Gap of an XYZ ferromagnet at its factorizing field on the stack of honeycomb layers

Spins ½ sit on the stack of honeycomb layers (each site has 3 in-plane bonds and 2 interlayer bonds). H sums a term h over the bonds: P + (2/3)Q on in-plane bonds and (1/2)P + (1/3)Q on interlayer bonds, where P projects on 3|↑↑⟩ − 5|↓↓⟩ and Q on the singlet. Bound the least nonzero level Δ in the limit of large tori.

All bounds are rounded outwards (lower ones down, upper ones up). The percentage width comes from the printed bounds.

In Pauli matrices, h = 5/12 − (79/204)XX′ + (11/204)YY′ + (1/12)ZZ′ − (2/17)(Z + Z′) on in-plane bonds and h = 5/24 − (79/408)XX′ + (11/408)YY′ + (1/24)ZZ′ − (1/17)(Z + Z′) on interlayer bonds. The two uniform products of |↑⟩ ± (√15/5)|↓⟩ have zero energy, and overlap by 1/4 per site.

Upper bounds. Call one ground state's spin 0 and the orthogonal spin 1. Then h on in-plane bonds gives 01 the energy 79/102 and 11 the energy 2/17, with amplitude 11/102 for 01 ↔ 10 and −√15/17 for 01 ↔ 11; h on interlayer bonds gives 01 the energy 79/204 and 11 the energy 1/17, with amplitude 11/204 for 01 ↔ 10 and −√15/34 for 01 ↔ 11. Waves of a few flips become orthogonal to both ground states on large tori. One flip spread evenly over all sites costs 3 × 15/17 + 2 × 15/34 = 60/17. The normalized uniform waves of one flip, two on in-plane bonds and two on interlayer bonds have the matrix [[60/17,−3√10/17,−√15/17], [−3√10/17,81/17,0], [−√15/17,0,559/102]], whose lowest level gives Δ ≤ 3.30. The best one-flip Bloch wave found gives Δ ≤ 2.67. Allowing up to 4 moves away from one flip gains nothing in the first 3 digits.

Lower bounds come from H² ≥ γH. In H², products of disjoint bonds are ≥ 0, and adjacent ones obey {h,h′} ≥ −c(h + h′), with c set by the worse parity sector of three spins:
in-plane then in-plane, on ↓↑↑, ↑↓↑, ↑↑↓, ↓↓↓: h + h′ = [[61,−34,0,−45], [−34,68,−34,0], [0,−34,61,−45], [−45,0,−45,150]]/102, {h,h′} = [[1836,−2074,3181,−4905], [−2074,2312,−2074,3060], [3181,−2074,1836,−4905], [−4905,3060,−4905,11250]]/10404, c = 0.2162 ≤ 0.217
in-plane then interlayer, on ↓↑↑, ↑↓↑, ↑↑↓, ↓↓↓: h + h′ = [[95,−68,0,−45], [−68,102,−34,0], [0,−34,88,−90], [−45,0,−90,225]]/204, {h,h′} = [[1836,−2074,3181,−4905], [−2074,2312,−2074,3060], [3181,−2074,1836,−4905], [−4905,3060,−4905,11250]]/20808, c = 0.1534 ≤ 0.154
interlayer then interlayer, on ↓↑↑, ↑↓↑, ↑↑↓, ↓↓↓: h + h′ = [[61,−34,0,−45], [−34,68,−34,0], [0,−34,61,−45], [−45,0,−45,150]]/204, {h,h′} = [[1836,−2074,3181,−4905], [−2074,2312,−2074,3060], [3181,−2074,1836,−4905], [−4905,3060,−4905,11250]]/41616, c = 0.1081 ≤ 0.109
Also (2/3)h ≤ h² ≤ h on in-plane bonds and (1/3)h ≤ h² ≤ (1/2)h on interlayer bonds. So the weakest bonds, the in-plane ones, are left with γ = 2/3 − 4 × 0.217 − 4 × 0.154 ≈ −0.82, which proves nothing.

Knabe's argument squares the star of bonds at each site, which counts each adjacent pair once and each h² twice. The star of 5 has gap ≥ 0.378. Then the weakest bonds, the in-plane ones, are left with γ = 0.378 + 0.378 − 1 ≈ −0.24, which proves nothing.
The squares of bonds have gap ≥ 0.667 (a root of 5202x² − 11271x + 5204). Square each instead, correct the count of h², and pay c for the adjacent pairs left over. Then the weakest bonds, the in-plane ones, are left with γ = 2 × 0.667 − 1 − 4 × 0.217 ≈ −0.53, which proves nothing.

A semidefinite program instead splits H² − γH, sharing out its nearby products and each P and Q among clusters so that every cluster's operator is ≥ 0:
clusters added | shapes so far | unknown weights | Δ ≥ | seconds
three connected sites | 3 | 8 | fails (≈ −0.69) | 0.01
a site with its neighbours and all their mutual bonds | 4 | 15 | 0.327 | 0.05
loops of 4 and 6 sites | 6 | 27 | 1.20 | 0.1
all connected sets of 4 | 16 | 90 | 1.20 | 0.2
all connected sets of 5 | 46 | 449 | 1.29 | 0.9
two loops with a common bond, up to 7 sites | 48 | 477 | 2.42 | 1
Without the products of disjoint bonds, the last row would give 0.329.

So 2.42 ≤ Δ ≤ 2.67, a width of 9.4% of the upper bound.